Which orbitals give the best lower bound from a few operators: one N–Cl σ bond and one N–H σ bond of chloramine

Chloramine (ClH₂N, SMILES NCl). Bond lengths in Å: N–Cl 1.75; N–H4 1.02. We keep 4 electrons in 4 delocalized RHF/6-31G orbitals, named by their main parts, and freeze the other 22. Filled in the mean field: 1 = σ(N–H4) + σ(N–Cl), 2 = σ(N–H4) − σ(N–Cl). Empty: 3 = σ*(N–Cl), 4 = σ*(N–H4).

Let a_p and b_p remove an up and a down electron from orbital p, and E_pq = a_p†a_q + b_p†b_q. Then H = Σ h_pq E_pq + ½ Σ (pq|rs) (E_pq E_rs − δ_qr E_ps) is defined by these rounded integrals, with h_pq = h_qp and (pq|rs) = (qp|rs) = (rs|pq). Any others are set to zero. That can drop small repulsion integrals, apart from their mean field, which we add to h. With that and the rounding, this H is only a model of the active space. Energies are in millihartree.
h11 = −2566, h22 = −2120, h33 = −1596, h44 = −1418, h12 = −62, h13 = −237, h14 = −173, h23 = 216, h24 = −126, h34 = −9
(11|11) = 670, (11|22) = 523, (11|33) = 509, (11|44) = 594, (22|22) = 509, (22|33) = 494, (22|44) = 481, (33|33) = 545, (33|44) = 426, (44|44) = 656
(12|12) = 113, (13|13) = 78, (14|14) = 103, (23|23) = 112, (24|24) = 80, (34|34) = 26
(11|12) = 62, (11|13) = 104, (11|14) = 66, (11|23) = −84, (11|24) = 31, (11|34) = 26, (22|13) = 40, (22|14) = 48, (22|23) = −46, (22|24) = 47, (22|34) = −17, (33|12) = −50, (33|13) = 68, (33|14) = 82, (33|23) = −33, (33|24) = 63, (33|34) = −19, (44|12) = 124, (44|13) = 66, (44|14) = 6, (44|23) = −116, (44|24) = 9, (44|34) = 20
(12|13) = 3, (12|14) = −17, (12|23) = −52, (12|24) = −10, (12|34) = 16, (13|14) = 44, (13|23) = −60, (13|24) = 28, (13|34) = 12, (14|23) = −18, (14|24) = 77, (14|34) = −12, (23|24) = −36, (23|34) = 5, (24|34) = −29

E₀ is the lowest energy of this finite-basis H for 4 electrons with total spin 0. ⟨H⟩ is linear in the moments γ_pq = ⟨E_pq⟩ and Γ(pq|rs) = ⟨E_pq E_rs⟩ − δ_qr γ_ps, the spin-free one- and two-electron reduced density matrices (RDMs). As H is real, we can take the state to be real, with γ_pq = γ_qp and Γ(pq|rs) = Γ(rs|pq) = Γ(qp|sr). Minimizing ⟨H⟩ over all values of the moments that meet a chosen set of necessary conditions is a semidefinite program, and gives a lower bound (the variational 2-RDM method, or bootstrap).

Our operators are the excitations E_pq, the triplet excitations M_pq = √6 b_p†a_q, the singlet pairs S_pq = b_q a_p + b_p a_q, the triplet pairs T_pq = √6 a_q a_p, the hole pairs S† and T†, and c_p = √2 a_p and c†. The square roots only clear fractions. Averaging a state over all directions of its spin leaves γ and Γ unchanged, so we always do so, for trial states too. Then γ and Γ determine the averages of our operators' products. Normal ordering gives
⟨M_pq†M_rs⟩ = 3δ_pr γ_qs − Γ(qp|rs) − 2Γ(qs|rp)
⟨S_pq†S_rs⟩ = Γ(pr|qs) + Γ(ps|qr)
For holes, add 2δ_pq w_rs + 2δ_rs w_pq − δ_ps w_rq − δ_rq w_ps to each Γ(pq|rs), where w = δ − γ.

The N-representability conditions that we impose are:
- Sum rules, two for the number of electrons and one for the total spin: Σ γ_pp = 4, Σ_r Γ(pq|rr) = 3γ_pq and Σ_r Γ(pr|rq) = 0.
- Box bounds: 0 ≤ γ_pp ≤ 2, 0 ≤ Γ(pp|qq) ≤ 4, and any other γ is within ±1 and Γ within ±2.
- ⟨A†A⟩ ≥ 0 for each single operator A above.
- The square O†O has ⟨O†O⟩ ≥ 0 for every real combination O of the operators in a chosen basis, so that their moment matrix ⟨A†B⟩ is positive semidefinite. It has a block for each type of operator, and the constant 1 counts as type E. Complete blocks give the P (S, T), Q (S†, T†) and G (E, M) conditions.

This H is small enough to diagonalize, so we do that first. To make a trial state, we take the main kets of the exact lowest state, and optimize and round their amplitudes. This trial state, which we don't normalize, gives an upper bound. In its kets, pq creates the singlet pair a_p†b_q† + a_q†b_p†, and pp creates a_p†b_p†.
ψ = 500|11 22⟩ − 48|11 33⟩ − 24|22 44⟩ − 23|11 44⟩ − 23|12 33⟩ − 22|22 33⟩ + 21|12 44⟩ + 12|11 34⟩ − 12|22 34⟩ − 6|13 24⟩ + 6|33 44⟩ + 2|14 23⟩
Its energy is U ≈ −6367.724, and its correlation energy, counted from its first ket, is 41. The orbitals hold 1.98, 1.97, 0.03 and 0.02 electrons. By the gap we mean U minus the lower bound, and by a gain or loss a rise or fall of the lower bound. We also solve with complete blocks beforehand, and use that bound and E₀ to judge our progress and decide when to stop.

We start with these operators in the basis:
Complete blocks: T, T†
The bound is then −13087.

A complete block is the same condition in any orbitals, but a few operators are not, and nor are the box bounds. We add up to 24 operators in these orbitals, and then start again in localized orbitals and atom-centred orbitals that span the same space. To set that budget, we made a first run in each set of orbitals, not shown here. Each could go past 12 operators while its gap was still large, but had to stop once it had 24 or more. They added 24, 27 and 25 respectively, and the first and third were cut off with their gaps still large. We took the smallest number, but at least 12. At each step we look for single operators or small groups that would rule out the current minimizer, and shortlist them, mainly by cheap estimates that use ψ. We try each candidate by solving again, and keep the one that raises the bound most per operator. Those that we show or work through are picked afterwards: the winner, and a sample that favours large gains and violations. Choices are made before rounding, and ties or very near ties are broken arbitrarily. Gains, losses and computed bounds follow from the rounded gaps, so a very small gain or loss shows as zero. Moments, matrix entries, weights and other diagnostics are each rounded from unrounded values, so they can disagree in the last digits, or show as zero when small. Numbers are computed in floating point unless they are called proved. Proved bounds are rounded outwards, and the windows between them come from the printed numbers, as do percentages. By the minimizer we mean the optimal moments, taken near their analytic centre if they aren't unique.

The dual solution is a certificate: it writes ⟨H⟩ as the bound plus nonnegative terms, such as weighted squares. A term's slack is its value in ψ, so the slacks add up to the gap and show where the bound, or ψ, falls short. In a tight certificate, an operator's square can therefore have a large weight only if the operator nearly annihilates ψ. A certificate's split into squares isn't unique, so squares that we quote in different places can come from different splits. In tables, O combines the new operators, and perhaps some already in the basis, so that its square has a negative average at the minimizer.

Step 1. The gap is 6719. We try 22 candidates, and show 9.
Slack in each block or other part of the certificate, leaving out any that rounds to zero: box bounds 6679, single operators 26, T 7, T† 7.
The off-diagonal moments that lower the minimizer's energy most, relative to ψ, are Γ(12|44) = −2 (−0.02 in ψ; coefficient 248 in ⟨H⟩, counting every term with this moment), Γ(23|44) = 2 (0.00 in ψ; coefficient −232 in ⟨H⟩), Γ(11|13) = −2 (0.00 in ψ; coefficient 208 in ⟨H⟩) and Γ(11|23) = 2 (0.00 in ψ; coefficient −168 in ⟨H⟩).
add | O | ⟨O†O⟩ | in ψ | gain
E12, E21, E44 | E12 + E21 + E44 | −12 | 0.1 | 1030
M12, M22, M43 | M12 + M22 + M43 | −36 | 0.2 | 548
M12, M44 | M12 − M44 | −12 | 0.1 | 804
M13, M23, M34 | M13 + M23 − M34 | −36 | 0.1 | 755
M13, M33, M34 | M13 − M33 − M34 | −36 | 0.1 | 260
M14, M24 | M14 − M24 | −12 | <0.1 | 803
M21, M44 | M21 − M44 | −12 | 0.1 | 804
S13, S23 | S13 − S23 | −8.0 | 0.01 | 688
S14, S24 | S14 + S24 | −8.0 | 0.01 | 803
We keep M12 and M44. Since M12 puts an electron into the nearly full σ(N–H4) + σ(N–Cl), it nearly annihilates ψ, and its square averages to only 0.033 there. The new certificate has M12 in the square of M12 − 0.31 M44, with weight 213, and its cross terms with M12 supply 134 of the coefficient 248 of Γ(12|44) in ⟨H⟩.

Step 2. The gap is 5915. We try 22 candidates, and show 11.
Terms with most slack, taking at most one from each block: 154(2 + Γ(14|24)) has 295; 141(2 − Γ(12|33)) has 279.
(a) The minimizer has Γ(13|22) = 2 (0.00 in ψ; coefficient 80 in ⟨H⟩), Γ(12|23) = 2 (0.00 in ψ; coefficient −104 in ⟨H⟩), γ22 = 2.00, Γ(11|22) = 3.99, Γ(12|21) = −2.00, Γ(22|33) = 0 and Γ(23|32) = 0. For O = M12 + 0.6 M32,
⟨O†O⟩ = [3γ22 − 2Γ(11|22) − Γ(12|21)] + 0.36[3γ22 − 2Γ(22|33) − Γ(23|32)] − 1.2[Γ(12|23) + 2Γ(13|22)] = 0.02 + 2.16 − 7.20 = −5.02, against 2.1 in ψ.
Adding M32 would constrain Γ(24|43), Γ(13|22), Γ(23|44) and Γ(12|23), whose box-bound terms have slack 192 + 156 + 153 + 146 = 647. It gains 606.
(b) The minimizer has Γ(13|43) = −2 (0.00 in ψ; coefficient 24 in ⟨H⟩) and Γ(23|43) = −2 (0.00 in ψ; coefficient 10 in ⟨H⟩). For A = M13, B = M34, C = M23 and D = M32,
⟨A†A⟩ = 3γ33 − 2Γ(11|33) − Γ(13|31) = 0
⟨A†B⟩ = −3Γ(13|43) = 6, ⟨B†B⟩ = 3γ44 − 2Γ(33|44) − Γ(34|43) = 0
⟨A†C⟩ = −2Γ(12|33) − Γ(13|32) = −6, ⟨B†C⟩ = −3Γ(23|43) = 6, ⟨C†C⟩ = 3γ33 − 2Γ(22|33) − Γ(23|32) = 0.01
⟨A†D⟩ = −3Γ(13|23) = −6, ⟨B†D⟩ = 3γ24 − Γ(23|34) − 2Γ(24|33) = 6, ⟨C†D⟩ = −3Γ(23|23) = 6, ⟨D†D⟩ = 3γ22 − 2Γ(22|33) − Γ(23|32) = 5.99
So O = A − B + 0.7C + 0.4D has ⟨O†O⟩ = −34, against 1.1 in ψ.
Adding M13, M23, M32 and M34 would constrain Γ(12|33), Γ(13|23), Γ(12|32), Γ(23|23) and 16 more, whose box-bound terms have slack 279 + 229 + 208 + 203 + 1381 = 2300. They gain 2518.
(c) The minimizer has Γ(13|42) = −2 (0.01 in ψ; coefficient 56 in ⟨H⟩) and Γ(12|43) = −2 (−0.01 in ψ; coefficient 32 in ⟨H⟩). For A = M12 and B = M34,
⟨A†A⟩ = 3γ22 − 2Γ(11|22) − Γ(12|21) = 0.00
⟨A†B⟩ = −Γ(12|43) − 2Γ(13|42) = 6, ⟨B†B⟩ = 3γ44 − 2Γ(33|44) − Γ(34|43) = 0
So O = A − B has ⟨O†O⟩ = −12, against 0.1 in ψ.
Adding M34 would constrain Γ(13|42), Γ(34|44) and Γ(12|43), whose box-bound terms have slack 113 + 68 + 64 = 245. It gains 332.
Gains from other candidates: M13 → 196; M13, M23 and M34 → 1638; M13, M32 and M34 → 1578; M23 → 603; M33 → 440; M43 → 164; S11†, S12†, S24† and S34† → 1002; S13† and S23† → 440.
We keep M13, M23, M32 and M34. The new certificate has M32 in the square of M12 + 0.75 M13 − 0.7 M23 + 0.54 M32 + …, with weight 49, and its cross terms with M32 supply all of the coefficient 112 of Γ(23|23) in ⟨H⟩.

Steps 3 to 14, showing only what we keep:
step | gap | add | O | ⟨O†O⟩ | in ψ | gain
3 | 3397 | M11 | M11 − M34 | −12 | 0.1 | 732
4 | 2665 | M42 | M42 + M44 + 0.9 M23 | −18 | 5.7 | 539
5 | 2126 | M14 | M14 + M23 | −12 | 0.1 | 640
6 | 1486 | M41 | M41 − 0.9 M13 + 0.9 M34 | −16 | 5.7 | 424
7 | 1062 | M21 | M13 − M21 | −11 | 0.1 | 377
8 | 685 | M24 | M24 − 0.7 M42 | −6.3 | 2.5 | 329
9 | 356 | M31 | M13 − 0.7 M31 | −5.4 | 2.5 | 162
10 | 194.3 | M22 | M22 + M23 | −11 | 0.1 | 71.2
11 | 123.1 | M43 | M34 − M43 | −12 | 0.2 | 59.3
12 | 63.8 | S14, S24 | S14 + 0.8 S24 | −0.093 | 0.0075 | 10.4
13 | 53.4 | E14, E23, E32, E41 | E23 − 0.9 E14 + 0.3 E32 − 0.3 E41 | −0.33 | 0.20 | 11.6
14 | 41.8 | E13, E31, E42 | E13 − 0.8 E23 + 0.2 E31 − 0.2 E32 + 0.2 E42 | −0.12 | 0.090 | 23.7

With 24 operators added, the bound is −6385.79 and the gap is 18.07.

The sum-of-squares certificate for the conditions that we chose, rounded to rational numbers and verified in exact arithmetic, proves E₀ ≥ −6385.80. These are some of its main squares:
weight | operator | slack
189 | E23 − 0.87 E13 − 0.38 E14 + 0.16 E32 + … | 1.1
139 | M24 + 0.34 M14 − 0.3 M13 + 0.18 M34 + … | 2.3
114 | M14 + 0.22 M13 + 0.19 M44 + 0.11 M22 + … | 2.7
To see why E23 and E32 go together, note that E23|11 33⟩ = E32|11 22⟩. These kets have amplitudes −48 and 500 in ψ, so they cancel in E23 + 0.096 E32. Its square averages to 0.0062 in ψ, against 0.024 for E23 alone.
Since M24 takes an electron from the nearly empty σ*(N–H4), it nearly annihilates ψ, and its square averages to only 0.027 there.

With the trial state, we have proved −6385.80 ≤ E₀ ≤ −6367.72, a window of 18.08, or 44% of ψ's correlation energy. Our earlier diagonalization gave E₀ ≈ −6367.87, so the lower bound is off by 17.93 and the upper by 0.15.

Now take localized orbitals. In terms of the first set of orbitals χ, they are:
1 = σ(N–H4) ≈ 0.85χ1 + 0.53χ2
2 = σ(N–Cl) ≈ 0.53χ1 − 0.85χ2
3 = σ*(N–Cl) ≈ 0.99χ3 − 0.14χ4
4 = σ*(N–H4) ≈ 0.14χ3 + 0.99χ4
The integrals are rounded afresh, so E₀ may change a little:
h11 = −2497, h22 = −2189, h33 = −1590, h44 = −1425, h12 = −173, h13 = −55, h14 = −224, h23 = −307, h24 = −29, h34 = −34
(11|11) = 769, (11|22) = 434, (11|33) = 457, (11|44) = 677, (22|22) = 587, (22|33) = 545, (22|44) = 398, (33|33) = 553, (33|44) = 420, (44|44) = 660
(12|12) = 24, (13|13) = 28, (14|14) = 170, (23|23) = 159, (24|24) = 15, (34|34) = 20
(11|12) = 10, (11|13) = 4, (11|14) = 54, (11|23) = 147, (11|24) = 24, (11|34) = −4, (22|12) = 35, (22|13) = 29, (22|14) = 91, (22|23) = 38, (22|24) = −2, (22|34) = 2, (33|12) = 25, (33|13) = 20, (33|14) = 112, (33|23) = 66, (33|24) = −6, (33|34) = −6, (44|14) = 4, (44|23) = 131, (44|24) = 20, (44|34) = −8
(12|13) = 24, (12|14) = 16, (12|23) = 8, (12|24) = 12, (12|34) = 16, (13|14) = 6, (13|24) = 14, (13|34) = 20, (14|23) = 60, (14|24) = −13, (14|34) = −8, (23|24) = 2, (23|34) = −10, (24|34) = 15

As before, we first diagonalize H, solve with complete blocks, and make a trial state:
ψ = 200|11 22⟩ − 25|11 33⟩ − 17|22 44⟩ + 3|12 34⟩ − 3|14 23⟩ − 3|22 33⟩ + 3|33 44⟩ − 2|12 33⟩ − 2|12 44⟩
Its energy is U ≈ −6368.424, and its correlation energy, counted from its first ket, is 40. The orbitals hold 1.98, 1.97, 0.03 and 0.02 electrons.

With the same starting basis, the bound is −10864.

Step 1. The gap is 4496. We try 22 candidates, and show 9.
Slack by part: box bounds 4464, single operators 24, T 4, T† 4.
Terms with most slack: 170(2 + Γ(14|14)) has 311; 159(2 + Γ(23|23)) has 279.
(a) The minimizer has Γ(23|43) = 2 (0.00 in ψ; coefficient −20 in ⟨H⟩) and Γ(11|12) = 2 (0.00 in ψ; coefficient 20 in ⟨H⟩). For A = M11, B = M21, C = M23 and D = M34,
⟨A†A⟩ = 3γ11 − 3Γ(11|11) = 0
⟨A†B⟩ = −3Γ(11|12) = −6, ⟨B†B⟩ = 3γ11 − 2Γ(11|22) − Γ(12|21) = 0
⟨A†C⟩ = −Γ(11|23) − 2Γ(12|31) = 6, ⟨B†C⟩ = 3γ13 − Γ(12|23) − 2Γ(13|22) = 6, ⟨C†C⟩ = 3γ33 − 2Γ(22|33) − Γ(23|32) = 0
⟨A†D⟩ = −Γ(11|34) − 2Γ(13|41) = 6, ⟨B†D⟩ = −Γ(12|34) − 2Γ(14|32) = 6, ⟨C†D⟩ = −3Γ(23|43) = −6, ⟨D†D⟩ = 3γ44 − 2Γ(33|44) − Γ(34|43) = 0
So O = A + B − C − D has ⟨O†O⟩ = −72, against 0.3 in ψ.
Adding M11, M21, M23 and M34 would constrain Γ(14|32), Γ(11|23), Γ(12|31), Γ(12|23) and 6 more, whose box-bound terms have slack 257 + 179 + 146 + 54 + 182 = 818. They gain 985.
(b) The minimizer has Γ(11|23) = −2 (0.00 in ψ; coefficient 294 in ⟨H⟩), Γ(12|31) = −2 (0.00 in ψ; coefficient 48 in ⟨H⟩), γ22 = 2, γ23 = 0, γ33 = 0, Γ(11|22) = 4, Γ(11|33) = 0, Γ(12|21) = −2 and Γ(13|31) = 0. For O = M12 − M13,
⟨O†O⟩ = [3γ22 − 2Γ(11|22) − Γ(12|21)] + [3γ33 − 2Γ(11|33) − Γ(13|31)] − 2[3γ23 − 2Γ(11|23) − Γ(12|31)] = 0.00 + 0.00 − 12.00 = −12.00, against 0.1 in ψ.
Adding M12 and M13 would constrain Γ(11|23) and Γ(12|31), whose box-bound terms have slack 179 + 146 = 325. They gain 418.
Gains from other candidates: M11 and M23 → 418; M12, M23 and M34 → 192; M21, M22 and M24 → 384; S12 and S13 → 401; S12, S13, S34 and S44 → 1100; S12† and S13† → 418; S13† and S24† → 304.
We keep S12, S13, S34 and S44.

Step 2. The gap is 3396. We try 22 candidates, and show 8.
Off the diagonal, the energy is lowered most by Γ(23|44) = −2 (0.00 in ψ; coefficient 262 in ⟨H⟩), Γ(14|22) = −2 (0.00 in ψ; coefficient 182 in ⟨H⟩) and Γ(14|14) = −2 (−0.17 in ψ; coefficient 170 in ⟨H⟩).
add | O | ⟨O†O⟩ | in ψ | gain
E14, E23 | E14 + E23 | −3.9 | 0.09 | 298
M23, M44 | M23 − M44 | −12 | 0.1 | 314
M24, M34 | M24 − M34 | −12 | 0.1 | 320
S11 | S11 − S13 + S34 | −12 | 4.0 | 420
S11, S14, S24 | S24 + S44 − 0.8 S14 + 0.6 S11 | −29 | 1.1 | 2019
S24 | S24 + S44 | −7.9 | 0.04 | 897
S13†, S24† | S13† + S24† | −7.9 | 0.04 | 298
S24†, S34† | S24† + 0.8 S34† | −5.2 | 1.3 | 287
We keep S24, which takes a singlet pair from σ(N–Cl) and σ*(N–H4). The new certificate has S24 in the square of S24 + 0.62 S34 + 0.59 S13 + 0.38 S12 + …, with weight 64, and its cross terms with S24 supply 80 of the coefficient 262 of Γ(23|44) in ⟨H⟩.

Steps 3 to 17, showing only what we keep:
step | gap | add | O | ⟨O†O⟩ | in ψ | gain
3 | 2499 | S14 | S14 − S44 | −8.0 | 0.03 | 627
4 | 1872 | S11 | S11 − S13 + S24 | −12 | 4.0 | 495
5 | 1377 | S23 | S23 + S24 | −7.9 | 0.02 | 436
6 | 941 | S33 | S14 + S33 | −8.0 | 0.07 | 303
7 | 638 | S22 | S14 + S22 + S34 | −12 | 3.9 | 453
8 | 184.7 | M12, M21 | M12 − M21 | −11 | 0.2 | 53.8
9 | 130.9 | M11 | M11 + M21 | −5.6 | 0.09 | 33.9
10 | 97.0 | M13 | M12 − 0.9 M13 | −1.1 | 0.05 | 30.2
11 | 66.8 | E14, E23, E32, E41 | E14 + E23 + 0.4 E32 + 0.4 E41 | −0.87 | 0.25 | 38.6
12 | 28.15 | M14 | M21 − 0.9 M14 | −0.47 | 0.13 | 8.53
13 | 19.62 | M23 | M12 − 0.9 M23 | −0.72 | 0.12 | 3.22
14 | 16.40 | M41 | M14 + 0.6 M11 − 0.1 M41 | −0.061 | 0.0065 | 1.98
15 | 14.42 | M32 | M23 − 0.6 M11 − 0.14 M32 | −0.044 | 0.0066 | 1.98
16 | 12.44 | M24 | M12 − 0.9 M24 | −0.39 | 0.051 | 1.27
17 | 11.17 | M22 | M11 + M22 | −0.022 | 0.0053 | 0.63

With 24 operators added, the bound is −6378.96 and the gap is 10.54.

The sum-of-squares certificate for the conditions that we chose, rounded to rational numbers and verified in exact arithmetic, proves E₀ ≥ −6378.97. These are some of its main squares:
weight | operator | slack
273 | E14 + 0.19 E23 + 0.13 E41 + 0.09 E32 | 0.9
236 | E23 + 0.13 E32 + 0.06 E41 | 0.3
124 | S33 + 0.13 S22 + 0.09 S13 + 0.09 S14 + … | 0.8
Note that E14|22 44⟩ = E41|11 22⟩. These kets have amplitudes −17 and 200 in ψ, so they cancel in E14 + 0.085 E41. Its square averages to 0.0042 in ψ, against 0.019 for E14 alone.

With the trial state, we have proved −6378.97 ≤ E₀ ≤ −6368.42, a window of 10.55, or 26% of ψ's correlation energy. Our earlier diagonalization gave E₀ ≈ −6368.79, so the lower bound is off by 10.18 and the upper by 0.37.

Now take atom-centred orbitals. In terms of the first set of orbitals χ, they are:
1 = sp(N→H4) ≈ 0.68χ1 + 0.41χ2 + 0.09χ3 + 0.60χ4
2 = s(H4) ≈ 0.49χ1 + 0.36χ2 − 0.12χ3 − 0.78χ4
3 = sp(N→Cl) ≈ 0.38χ1 − 0.58χ2 + 0.71χ3 − 0.14χ4
4 = sp(Cl→N) ≈ 0.39χ1 − 0.60χ2 − 0.69χ3 + 0.07χ4
The integrals are rounded afresh, so E₀ may change a little:
h11 = −2318, h22 = −1600, h33 = −2185, h44 = −1598, h12 = −455, h13 = −173, h14 = −77, h23 = −25, h24 = −39, h34 = −312
(11|11) = 939, (11|22) = 523, (11|33) = 731, (11|44) = 330, (22|22) = 803, (22|33) = 399, (22|44) = 244, (33|33) = 824, (33|44) = 398, (44|44) = 614
(12|12) = 16, (13|13) = 75, (14|14) = 2, (23|23) = 6, (34|34) = 12
(11|12) = 2, (11|13) = 14, (11|14) = 12, (11|23) = 8, (11|34) = −14, (22|12) = 34, (22|13) = 6, (22|14) = 9, (22|23) = −14, (22|24) = −3, (33|12) = −18, (33|13) = 28, (33|14) = 8, (33|23) = 20, (33|34) = 2, (44|13) = 28, (44|14) = −4, (44|23) = 13, (44|24) = −6, (44|34) = 20
(12|13) = 3, (12|23) = −3, (12|34) = 2, (13|14) = −5, (13|34) = 8

As before, we first diagonalize H, solve with complete blocks, and make a trial state:
ψ = 50|11 34⟩ + 46|12 34⟩ + 44|11 44⟩ + 35|11 33⟩ + 35|12 33⟩ + 35|12 44⟩ + 28|22 34⟩ + 24|22 33⟩ + 19|22 44⟩ − 5|11 24⟩ − 4|11 23⟩ + 2|13 22⟩ + 2|13 24⟩ + 2|14 22⟩ − 2|33 44⟩ − |13 44⟩
Its energy is U ≈ −6369.439, and its correlation energy, counted from the determinant of its most occupied natural orbitals, is 41. The orbitals hold 1.24, 0.76, 0.98 and 1.02 electrons.

With the same starting basis, the bound is −7830.

Step 1. The gap is 1461. We try 22 candidates, and show 10.
Off the diagonal, the energy is lowered most by Γ(12|22) = −2 (0.34 in ψ; coefficient 68 in ⟨H⟩), Γ(13|13) = −2 (−0.01 in ψ; coefficient 75 in ⟨H⟩) and Γ(13|33) = −1.97 (0.02 in ψ; coefficient 56 in ⟨H⟩).
add | O | ⟨O†O⟩ | in ψ | gain
E13, E31 | E13 + E31 | −3.4 | 1.0 | 127
M12, M22 | M12 − 0.8 M22 | −7.0 | 3.3 | 97
M13, M41, M43 | M41 − M43 + 0.9 M13 | −31 | 3.8 | 95
M22, M23 | M23 + 0.8 M22 | −7.9 | 2.6 | 106
M22, M32 | M32 + 0.8 M22 | −7.7 | 2.2 | 104
M43, M44 | M43 − 0.9 M44 | −13 | <0.1 | 90
S11, S33 | S11 + S33 | −8.0 | 2.1 | 150
S22, S23 | S22 − 0.8 S23 | −5.5 | 0.73 | 106
S11†, S33† | S11† + S33† | −8.0 | 1.2 | 150
S12†, S22† | S22† + 0.9 S12† | −10 | 0.1 | 185
We keep S12† and S22†.

Step 2. The gap is 1276. We try 22 candidates.
Terms with most slack: 75(2 + Γ(13|13)) has 149; 50(2 − Γ(22|23)) has 101; 50(2 − Γ(13|22)) has 98.
As a check, we then solve for each operator not yet in block S†, with these gains: S11† → 51; S13† → 20; S14† → 7; S23† → 175; S24† → 23; S33† → 12; S34† → 0; S44† → 0.
The best of these is also the best of our candidates. We keep S23†, which puts a singlet pair into s(H4) and sp(N→Cl).

Step 3. The gap is 1101. We try 22 candidates, and show 9.
Slack by part: box bounds 770, single operators 205, S† 68, T 29, T† 29.
(a) The minimizer has Γ(13|13) = −2 (−0.01 in ψ; coefficient 75 in ⟨H⟩) and Γ(13|43) = −2 (0.02 in ψ; coefficient 16 in ⟨H⟩). For A = S11†, B = S33† and C = S14†,
⟨A†A⟩ = 4 − 4γ11 + 2Γ(11|11) = 0
⟨A†B⟩ = 2Γ(13|13) = −4, ⟨B†B⟩ = 4 − 4γ33 + 2Γ(33|33) = 0.02
⟨A†C⟩ = −2γ14 + 2Γ(11|14) = −3.84, ⟨B†C⟩ = 2Γ(13|43) = −4, ⟨C†C⟩ = 2 − γ11 − γ44 + Γ(11|44) + Γ(14|41) = 1.46
So O = A + B + 0.9C has ⟨O†O⟩ = −21, against 1.6 in ψ.
Adding S11†, S14† and S33† would constrain Γ(13|13), Γ(12|12), Γ(13|43), Γ(23|33) and 4 more, whose box-bound terms have slack 149 + 38 + 32 + 28 + 42 = 289. They gain 308, and separately they gain 68, 9 and 38.
(b) The minimizer has Γ(11|12) = −1.97 (0.61 in ψ; coefficient 4 in ⟨H⟩) and Γ(11|13) = 2 (0.03 in ψ; coefficient 28 in ⟨H⟩). For A = S11†, B = S12† and C = S13†,
⟨A†A⟩ = 4 − 4γ11 + 2Γ(11|11) = 0
⟨A†B⟩ = −2γ12 + 2Γ(11|12) = −5.94, ⟨B†B⟩ = 2 − γ11 − γ22 + Γ(11|22) + Γ(12|21) = 1.52
⟨A†C⟩ = −2γ13 + 2Γ(11|13) = 3.89, ⟨B†C⟩ = −γ23 + Γ(11|23) + Γ(12|31) = 3.91, ⟨C†C⟩ = 2 − γ11 − γ33 + Γ(11|33) + Γ(13|31) = 0
So O = A + 0.9B − 0.9C has ⟨O†O⟩ = −23, against 0.4 in ψ.
Adding S11† and S13† would constrain Γ(11|13), Γ(12|33), Γ(12|12), Γ(12|13) and 2 more, whose box-bound terms have slack 55 + 42 + 38 + 12 + 20 = 167. They gain 155, and separately they gain 68 and 48.
Gains from other candidates: E13 and E31 → 127; M43 and M44 → 91; S11 and S33 → 150; S11† → 68; S13† → 48; S24† → 25; S34† → 7.
We keep S11†, S14† and S33†. The new certificate has S33† in the square of S33† + 0.8 S11† + 0.17 S14† + 0.15 S23† + …, with weight 23, and its cross terms with S33† supply all of the coefficient 75 of Γ(13|13) in ⟨H⟩.

Steps 4 to 16, showing only what we keep:
step | gap | add | O | ⟨O†O⟩ | in ψ | gain
4 | 793 | S13† | S13† − S22† | −8.0 | 1.8 | 122
5 | 671 | S24† | S13† + S24† | −5.1 | 1.8 | 107
6 | 564 | S34† | S11† − S34† | −7.5 | 1.6 | 123
7 | 441 | S44† | S34† + S44† | −11 | 0.1 | 206
8 | 234.8 | M23, M24 | M23 − 0.9 M24 | −4.3 | 0.10 | 130.5
9 | 104.3 | M31 | M24 − 0.9 M23 − 0.9 M31 | −4.3 | 1.8 | 18.9
10 | 85.4 | S34, S44 | S44 − 0.6 S34 | −0.77 | 0.056 | 12.9
11 | 72.5 | E11, E12, E22, E33 | E22 + 0.8 E12 − 0.8 E33 − 0.6 E11 | −0.59 | 0.42 | 23.1
12 | 49.4 | E21 | E22 − 0.7 E21 | −0.13 | 0.041 | 22.8
13 | 26.56 | S11 | S44 − 0.8 S34 + 0.3 S11 | −0.15 | 0.12 | 3.03
14 | 23.53 | E32 | E22 − 0.7 E32 − 0.5 E21 − 0.4 E33 | −0.30 | 0.26 | 3.05
15 | 20.48 | E34 | E33 − 0.9 E22 − 0.7 E34 + 0.5 E21 | −0.16 | 0.058 | 2.12
16 | 18.36 | E31 | E32 − 0.9 E12 − 0.9 E31 + 0.8 E11 | −0.28 | 0.067 | 1.93

With 24 operators added, the bound is −6385.87 and the gap is 16.43.

The sum-of-squares certificate for the conditions that we chose, rounded to rational numbers and verified in exact arithmetic, proves E₀ ≥ −6385.88. These are some of its main squares:
weight | operator | slack
194 | E22 + 0.82 E12 − 0.64 E11 − 0.51 E21 + … | 1.4
161 | S44† + 0.73 S34† − 0.06 S11† + 0.05 S14† + … | 1.2
116 | S24† + 0.57 S14† + 0.42 S23† + 0.12 S12† + … | 1.9
The operator E22 − 0.8 E21 takes an electron from the antibonding combination of s(H4) and sp(N→H4), φ2 − 0.8φ1 (where φ_p is orbital p), which holds only 0.02 electrons. So its square averages to only 0.050 in ψ, against 1.0 for E22 alone.

With the trial state, we have proved −6385.88 ≤ E₀ ≤ −6369.43, a window of 16.45, or 40% of ψ's correlation energy. Our earlier diagonalization gave E₀ ≈ −6369.76, so the lower bound is off by 16.12 and the upper by 0.33.

Each set of orbitals has its own trial state, and complete blocks would leave them gaps of 1.289, 1.479 and 1.449. So to compare them, we give how far each gap is above that:
operators added, at most | delocalized orbitals | localized orbitals | atom-centred orbitals
0 | 6718 | 4495 | 1460
5 | 5914 | 2498 | 1100
10 | 1061 | 183.2 | 233.4
14 | 121.8 | 65.3 | 84.0
19 | 52.1 | 18.14 | 48.0
24 | 16.78 | 9.06 | 14.98